Density-matrix conditions for a C₁₂H₁₂ non-Kekulé diradical with one square in the Hubbard model

The molecule is C₁₂H₁₂, with the SMILES [CH2]C=CC(=CC=C)C1=CC([CH2])=C1. Its 12 carbons, numbered in that order, have one π orbital each, and the 12 bonds are 1–2–…–7, 8–9–10–11, 4–8, 8–12 and 10–12. The Hamiltonian is H = −t Σ hᵢⱼ + U Σ nᵢ↑nᵢ↓, where hᵢⱼ = Σσ (c†ᵢσ cⱼσ + h.c.) hops along a bond. Here t = 1 and U = 1, so energies are in units of t.

We bound E₀, the lowest energy of this finite lattice model with 12 π electrons and any spin, by minimizing ⟨H⟩ under conditions that every two-electron density matrix obeys. The dual solutions are verified in interval arithmetic.

Bounds are rounded outwards (lower ones down, upper ones up, after a tiny safety margin that can shift even round values). Gaps, gains and their percentages come from the printed numbers.

The Hückel levels are ±2.343, ±1.814, ±1.414, ±1, ±0.471 and 0 (twice), so 12 free electrons leave an open shell, with two in the two orbitals at 0. The best determinant found, which breaks spin symmetry with |n↑ − n↓| up to 0.56, gives E₀ ≤ −11.3060 and a Lanczos vector of spin 0 over 853,776 determinants gives E₀ ≤ −11.5157, a correlation energy of 0.2097.

Averaged over spin rotations and the four permutations of the atoms that preserve H, the one- and two-electron density matrices have 2169 distinct entries, which fix ⟨H⟩ and are tied by ⟨Σnᵢ⟩ = 12 and ⟨c†c(Σnᵢ − 12)⟩ = 0. Condition D asks for ⟨A†A⟩ ≥ 0 for every combination A of products cc, which gives blocks of 78 singlet and 66 triplet pairs. Alone, it lets all 66 electron pairs take the ground state of two electrons with the one-body terms divided by 11. That energy is at least −0.3895 for a singlet and −0.3779 for a triplet, so E₀ ≥ 66×(−0.3895) = −25.7070. This puts 10.32 electrons in one orbital.

Q does the same for c†c†, and G for c†c less a constant, with 144 charge and 144 spin operators. T1 and T2 ask for ⟨A†A + AA†⟩ ≥ 0 with A made of ccc or of c†cc, in which three-electron terms cancel. Here their terms lie on at most two atoms or on one of the 15 connected triples. Symmetry splits the blocks further.

conditions | largest block | seconds | E₀ ≥ | gap/correlation energy
DQ | 43 | 7.6 | −12.295 | 372%
DG | 74 | 18 | −11.6066 | 43%
DQG | 74 | 20 | −11.5901 | 35%
DQG + T1 | 81 | 24 | −11.5729 | 27%
DQG + T2 terms within a bond | 74 | 21 | −11.5901 | 35%
DQG + T2 terms on any two atoms | 206 | 30 | −11.5720 | 27%
DQG + T1 + T2 | 251 | 46 | −11.5505 | 17%

The optima found violate the missing conditions by these lowest eigenvalues, for A with a unit vector of coefficients over distinct products of spin orbitals.

optimum | Q (singlet, triplet) | G (charge, spin) | T1 (spin ½, 3/2) | T2 (spin ½, 3/2)
D | −4.8, −4.8 | −18, −52 | −4.1, −3.2 | −29, −29
DQ | imposed | −0.31, −0.20 | −0.044, −0.018 | −0.27, −0.19
DG | −0.049, −0.0025 | imposed | −0.032, −0.0048 | −0.045, −0.0048
DQG | imposed | imposed | −0.0040, −0.0034 | −0.0055, −0.0051
DQG + T1 | imposed | imposed | imposed | −0.0032, −0.0039

A most violated T2 operator at the DQG optimum has 29%, 60% and 11% of its weight on one, two and three atoms. Of the 0.0396 that T1 and T2 gain together, T1 alone brings 43% and T2 within bonds 0%. Taking one block out of DQG lowers its unrounded bound by 0.161 for G's spin block, 0.028 for G's charge block, 0.014 for D's singlets, 0.014 for Q's singlets, 0.001 for D's triplets and 0.001 for Q's triplets. Some of the uncertified optimal moments compare with the symmetry-averaged trial state's as follows.

moment | DQ | DQG | all five | trial state
⟨n₁↑n₁↓⟩ | 0.099 | 0.168 | 0.174 | 0.178
⟨n₂↑n₂↓⟩ | 0.118 | 0.207 | 0.211 | 0.212
⟨n₃↑n₃↓⟩ | 0.103 | 0.179 | 0.188 | 0.196
⟨n₄↑n₄↓⟩ | 0.123 | 0.206 | 0.216 | 0.222
⟨n₈↑n₈↓⟩ | 0.126 | 0.203 | 0.211 | 0.217
⟨h₁₂⟩ | 1.569 | 1.561 | 1.566 | 1.573
⟨h₂₃⟩ | 1.064 | 1.113 | 1.112 | 1.109
⟨h₃₄⟩ | 1.153 | 1.152 | 1.159 | 1.164
⟨h₄₈⟩ | 0.772 | 0.840 | 0.846 | 0.831
⟨h₈₉⟩ | 1.084 | 1.077 | 1.081 | 1.088
⟨S₁·S₂⟩ | −0.623 | −0.317 | −0.309 | −0.307
⟨S₂·S₃⟩ | −0.316 | −0.165 | −0.155 | −0.150
⟨S₃·S₄⟩ | −0.360 | −0.171 | −0.169 | −0.164
⟨S₄·S₈⟩ | −0.157 | −0.093 | −0.086 | −0.079
natural occupation 5 | 1.964 | 1.936 | 1.937 | 1.944
natural occupation 6 | 1.000 | 1.000 | 1.000 | 1.000
natural occupation 7 | 1.000 | 1.000 | 0.999 | 1.000
natural occupation 8 | 0.036 | 0.064 | 0.064 | 0.056

As U varies, the first three rungs give these lower bounds.

U | best determinant | trial spin | E₀ ≤ | DQ | DG | DQG | last gap/correlation energy
−4 | −29.455 | 0 | −30.542 | −264.001 | −31.161 | −31.043 | 46%
1 | −11.3060 | 0 | −11.5157 | −12.295 | −11.6066 | −11.5901 | 35%
2 | −8.758 | 0 | −9.431 | −11.232 | −9.704 | −9.662 | 34%
4 | −5.455 | 0 | −6.542 | −9.815 | −7.113 | −7.042 | 46%
8 | −2.927 | 0 | −3.808 | −8.097 | −4.484 | −4.428 | 70%
16 | −1.490 | 0 | −2.006 | −6.217 | −2.521 | −2.499 | 96%